Ground-state bootstrap of a loop of four Josephson junctions

Superconducting islands 1, 2 and 3 and the ground, 0, are joined by the junctions 1–2 (area 0.75), 1–3 (flux phase π), 2–0 and 3–0. A junction of the default area, 1, has capacitance C and Josephson energy 15, in units of e²/2C. A further capacitance 0.5C joins 2–0. H = 4nᵀc⁻¹n + V, where c is the capacitance matrix in units of C, nⱼ = −i ∂/∂φⱼ counts Cooper pairs, with no cut-off, and
  V = −15 cos φ₂ − 15 cos φ₃ + 15 cos(φ₁ − φ₃) − 11.25 cos(φ₁ − φ₂).
Bound the ground energy E₀ on both sides.

Bounds, including derived ones, are rounded outwards (lower ones down, upper ones up). Gaps and growth factors come from the printed numbers.

Here c = [1.75, −0.75, −1; −0.75, 2.25, 0; −1, 0, 2], so the charging energy is (36n₁² + 24n₁n₂ + 36n₁n₃ + 20n₂² + 12n₂n₃ + 27n₃²)/9. The ground state is invariant under (φ₁, φ₂, φ₃) → (−φ₁, −φ₂, −φ₃). For an angle θ, write i[H, θ] = 2κm with [θ, m] = i, and V′ = i[m, V]. The stationarity of m sin tθ is the recursion 2κt⟨m cos tθ m⟩ = ⟨V′ sin tθ⟩ − ½κt³⟨cos tθ⟩. For instance, at t = 1:
  θ = φ₁ − φ₃: κ = 3, m = (6n₁ + 2n₂ − 3n₃)/9, V′ = (10 sin φ₂ − 15 sin φ₃ − 45 sin(φ₁ − φ₃) + 15 sin(φ₁ − φ₂))/3
    ⟨m cos θ m⟩ = (−45 + 15⟨cos φ₁⟩ − 9⟨cos(φ₁ − φ₃)⟩ + 15⟨cos(φ₂ − φ₃)⟩ − 10⟨cos(φ₁ + φ₂ − φ₃)⟩ − 15⟨cos(φ₁ − 2φ₃)⟩ + 10⟨cos(φ₁ − φ₂ − φ₃)⟩ + 45⟨cos(2φ₁ − 2φ₃)⟩ − 15⟨cos(2φ₁ − φ₂ − φ₃)⟩)/36
  θ = φ₁ − φ₂: κ = 32/9, m = 0.75n₁ − 0.25n₂ + 0.375n₃, V′ = −3.75 sin φ₂ + 5.625 sin φ₃ − 5.625 sin(φ₁ − φ₃) + 11.25 sin(φ₁ − φ₂)
    ⟨m cos θ m⟩ = (810 + 270⟨cos φ₁⟩ − 256⟨cos(φ₁ − φ₂)⟩ − 405⟨cos(φ₂ − φ₃)⟩ − 405⟨cos(φ₁ − φ₂ + φ₃)⟩ + 405⟨cos(φ₁ − φ₂ − φ₃)⟩ − 270⟨cos(φ₁ − 2φ₂)⟩ + 405⟨cos(2φ₁ − φ₂ − φ₃)⟩ − 810⟨cos(2φ₁ − 2φ₂)⟩)/1024

For a real periodic F, H is the local energy ε = (H exp F)/exp F plus a positive form in the operators ∂ⱼ − ∂ⱼF. Take
  F = 1.4 cos φ₂ + 1.3 cos φ₃ − 1.3 cos(φ₁ − φ₃) + 0.9 cos(φ₁ − φ₂)
  ∂₁F = 1.3 sin(φ₁ − φ₃) − 0.9 sin(φ₁ − φ₂)
  ∂₂F = −1.4 sin φ₂ + 0.9 sin(φ₁ − φ₂)
  ∂₃F = −1.3 sin φ₃ − 1.3 sin(φ₁ − φ₃)
  ε = (−15638 + 1026 cos φ₁ − 21400 cos φ₂ − 19980 cos φ₃ + 19980 cos(φ₁ − φ₃) − 14490 cos(φ₁ − φ₂) + 3920 cos 2φ₂ + 2184 cos(φ₂ + φ₃) + 624 cos(φ₂ − φ₃) + 4563 cos 2φ₃ − 2184 cos(φ₁ + φ₂ − φ₃) − 3042 cos(φ₁ − 2φ₃) + 2808 cos(φ₁ − φ₂ + φ₃) − 624 cos(φ₁ − φ₂ − φ₃) + 2016 cos(φ₁ − 2φ₂) + 4563 cos(2φ₁ − 2φ₃) − 2808 cos(2φ₁ − φ₂ − φ₃) + 2592 cos(2φ₁ − 2φ₂))/1800
A sum of squares proves ε ≥ −30.3, so E₀ ≥ −30.3.

At level L, an operator O combines products of up to L of V's exponentials, and of up to L − 1 with one nⱼ. Every state has ⟨O†O⟩ ≥ 0, and the ground state is stationary and has ⟨O†[H, O]⟩ ≥ 0 too. The least and greatest ⟨H⟩ that they allow bound E₀, by exactly checked semidefinite duals. The gap is from the lower bound to the best trial energy, relative to the zero-point energy, E₀ − min V ≈ 12.1.

L | operators | lower, from ⟨O†O⟩ alone | lower | upper | gap | seconds
1 | 12 | −30.5 | −30.0 | none | 0.17 | 0.1
2 | 62 | −28.19 | −28.025 | −25.1 | 0.0055 | 6

Trial states give E₀ ≤ −25.1 (a product state) and E₀ ≤ −27.959 (all |nⱼ| ≤ 9). With constraints left out at level 2:

restriction | lower | distance from the best trial energy grows by
no exponential multiplies an nⱼ | −28.40 | ×6.7
only multiples of one term's angle | −28.11 | ×2.3
⟨O†[H, O]⟩ ≥ 0 only at level 1, stationarity kept | −28.18 | ×3.3
no new operator uses φ₂ | −28.21 | ×3.8
no new operator uses φ₃ | −28.24 | ×4.3

The constraints bound other means too. The last two columns are uncertified.

mean of | certified at level 2, with ⟨H⟩ ≤ the trial energy | an optimum of ⟨O†O⟩ ≥ 0 at level 1 | product state
cos(φ₁ − φ₂) | [0.18, 0.35] | 0.41 | 0.26
cos(φ₁ − φ₃) | [−0.684, −0.635] | −0.66 | −0.50
cos φ₂ | [0.673, 0.715] | 0.69 | 0.72
cos φ₃ | [0.635, 0.684] | 0.66 | 0.72
n₁² | [0.66, 0.82] | 0.60 | 0.57
n₁n₂ | [−0.27, −0.10] | −0.18 | 0 within 10⁻⁴
n₃² | [1.03, 1.15] | 0.82 | 0.87

O = −sin φ₂ + 0.9 sin φ₃ − 0.9 sin(φ₁ − φ₃) − 0.9 sin(φ₁ − φ₂) has zero mean, ⟨O[H, O]⟩ ≤ 3.302 and ⟨O²⟩ ≥ 4.131, so E₁ − E₀ ≤ 0.800 (diagonalization gives 0.432). With a flux phase of 0 on junction 1–3 instead, level 2 and a trial state put E₀ in [−41.2131, −41.2087], lower by at least 13.1. The harmonic approximation min V + ½Σω, with min V ≈ −40.098 and ω ≈ 7.82, 8.74, 9.57, gives −27.033, which is provably too high.